A relativistic kinetic energy with a linear-plus-cubic potential in three dimensions

(a) A particle in three dimensions has H = √(p² + M²) + V with M = 0 and V = 2r³ + 4r (ħ = c = 1). Enclose its lowest energy E₀ with angular momentum ℓ = 1.
(b) As in (a), with M = 1/2.
(c) As in (a), with M = 2.

Bounds are rounded outwards (lower ones down, upper ones up), and Kato's constant is rounded down. Gaps and percentages come from the rounded numbers as printed.

(a) Writing ψ = rYf(r), with Y a spherical harmonic, makes f a radial function in 5 dimensions, on which |p| acts as it does there. As e^(−t|p|) preserves positivity, Barta's |p| ≥ (|p|φ)/φ holds for φ > 0. On the Poisson kernel b(b² + r²)^(−3), and on its integral over b, |p| acts as −∂/∂b.

Kato's inequality has the constant π/2 > 25/16 here, so |p| ≥ (25/16)/r. With U = V + (25/16)/r,
  r(U − 16/3) = 2r⁴ + 4r² − 16r/3 + 25/16 = (r − 1/2)²(2r² + 2r + 25/6) + (4/3)(r − 5/8)² ≥ 0
so E₀ ≥ 16/3 > 5.33.

φ = (1/4 + r²)^(−2) gives |p| ≥ 2/(1/4 + r²). With U = V + 2/(1/4 + r²),
  (4r² + 1)(U − 152/25) = 8r⁵ + 18r³ − 608r²/25 + 4r + 48/25 = (r − 3/5)²(8r³ + 48r²/5 + 666r/25 + 274/125) + 2(r − 37/50)² + 223/6250 ≥ 0
so E₀ ≥ 152/25 = 6.08.

φ = (9/16 + r²)^(−3) gives |p| ≥ (15/4 − 4r²/3)/(9/16 + r²). With U = V + (15/4 − 4r²/3)/(9/16 + r²),
  (16r² + 9)(U − 127/20) = 32r⁵ + 82r³ − 1844r²/15 + 36r + 57/20 = r(r − 5/8)²(32r² + 40r + 239/2) + (649/60)(r − 1/2)² + 263r/1920 + 7/48 ≥ 0
so E₀ ≥ 127/20 = 6.35.

Upper bound. The state f = e^(−a²r²/2) has ⟨H⟩ = 8a/(3√π) + 16/(√π·a³) + 32/(3√π·a). That is least near a = 2.59, and a = 5/2 gives E₀ ≤ 20/(3√π) + 128/(125√π) + 64/(15√π) = 4484/(375√π) < 6.75.

So 6.35 ≤ E₀ ≤ 6.75, a gap of 6.0% of the height above M + min V (6.72). Numerically (uncertified) E₀ ≈ 6.724. On the same scale the lower bounds 5.33, 6.08 and 6.35 miss it by 21%, 9.6% and 5.6%, and the upper by 0.39%.

(b) By Cauchy–Schwarz, √(p² + M²) ≥ k|p| + M√(1 − k²) for 0 ≤ k ≤ 1.

Kato's inequality has the constant π/2 > 25/16 here, so |p| ≥ (25/16)/r. With k = 24/25 and U = V + (24/25)((25/16)/r),
  r(U − 26/5) = 2r⁴ + 4r² − 26r/5 + 3/2 = (r − 1/2)²(2r² + 2r + 51/10) + (2/5)(r − 3/4)² ≥ 0
so E₀ ≥ 26/5 + 7/50 = 267/50 = 5.34.

φ = (1/4 + r²)^(−2) gives |p| ≥ 2/(1/4 + r²). With k = 24/25 and U = V + (24/25)(2/(1/4 + r²)),
  (4r² + 1)(U − 149/25) = 8r⁵ + 18r³ − 596r²/25 + 4r + 43/25 = (r − 3/5)²(8r³ + 48r²/5 + 666r/25 + 584/125) + 2r/125 + 119/3125 ≥ 0
so E₀ ≥ 149/25 + 7/50 = 61/10 = 6.1.

φ = (9/16 + r²)^(−3) gives |p| ≥ (15/4 − 4r²/3)/(9/16 + r²). With k = 24/25 and U = V + (24/25)((15/4 − 4r²/3)/(9/16 + r²)),
  (16r² + 9)(U − 311/50) = 32r⁵ + 82r³ − 120r² + 36r + 81/50 = (r − 3/5)²(32r³ + 75r²/2 + 115r + 9/2) + 9r⁴/10 + 12r³/25 ≥ 0
so E₀ ≥ 311/50 + 7/50 = 159/25 = 6.36.

Upper bound. The state f = e^(−a²r²/2) has ⟨H⟩ ≤ √(5a²/2 + 1/4) + 16/(√π·a³) + 32/(3√π·a), by concavity of the root. That is least near a = 2.55, and a = 5/2 gives E₀ ≤ √254/4 + 128/(125√π) + 64/(15√π) < 6.97.

So 6.36 ≤ E₀ ≤ 6.97, a gap of 9.7% of the height above M + min V (6.26). Numerically (uncertified) E₀ ≈ 6.760. On the same scale the lower bounds 5.34, 6.10 and 6.36 miss it by 23%, 11% and 6.4%, and the upper by 3.4%.

(c) Kato's inequality has the constant π/2 > 25/16 here, so |p| ≥ (25/16)/r. With k = 4/5 and U = V + (4/5)((25/16)/r),
  r(U − 14/3) = 2r⁴ + 4r² − 14r/3 + 5/4 = 2(r² − 1/4)² + 5(r − 7/15)² + 13/360 ≥ 0
so E₀ ≥ 14/3 + 6/5 = 88/15 > 5.86.

φ = (1/4 + r²)^(−2) gives |p| ≥ 2/(1/4 + r²). With k = 12/13 and U = V + (12/13)(2/(1/4 + r²)),
  (4r² + 1)(U − 29/5) = 8r⁵ + 18r³ − 116r²/5 + 4r + 103/65 = (r − 3/5)²(8r³ + 1085r²/117 + 9050r/351 + 515/117) + 191r⁴/585 + 4078r³/8775 ≥ 0
so E₀ ≥ 29/5 + 10/13 = 427/65 > 6.56.

φ = (9/16 + r²)^(−3) gives |p| ≥ (15/4 − 4r²/3)/(9/16 + r²). With k = 12/13 and U = V + (12/13)((15/4 − 4r²/3)/(9/16 + r²)),
  (16r² + 9)(U − 73/12) = 32r⁵ + 82r³ − 4564r²/39 + 36r + 33/52 = r(r − 7/12)²(32r² + 112r/3 + 344/3) + (1421/351)(r − 3/8)² + 25r/1404 + 163/2496 ≥ 0
so E₀ ≥ 73/12 + 10/13 = 1069/156 > 6.85.

Upper bound. The state f = e^(−a²r²/2) has ⟨H⟩ ≤ √(5a²/2 + 4) + 16/(√π·a³) + 32/(3√π·a), by concavity of the root. That is least near a = 2.64, and a = 5/2 gives E₀ ≤ √314/4 + 128/(125√π) + 64/(15√π) < 7.42.

So 6.85 ≤ E₀ ≤ 7.42, a gap of 11% of the height above M + min V (5.25). Numerically (uncertified) E₀ ≈ 7.245. On the same scale the lower bounds 5.86, 6.56 and 6.85 miss it by 26%, 13% and 7.5%, and the upper by 3.3%.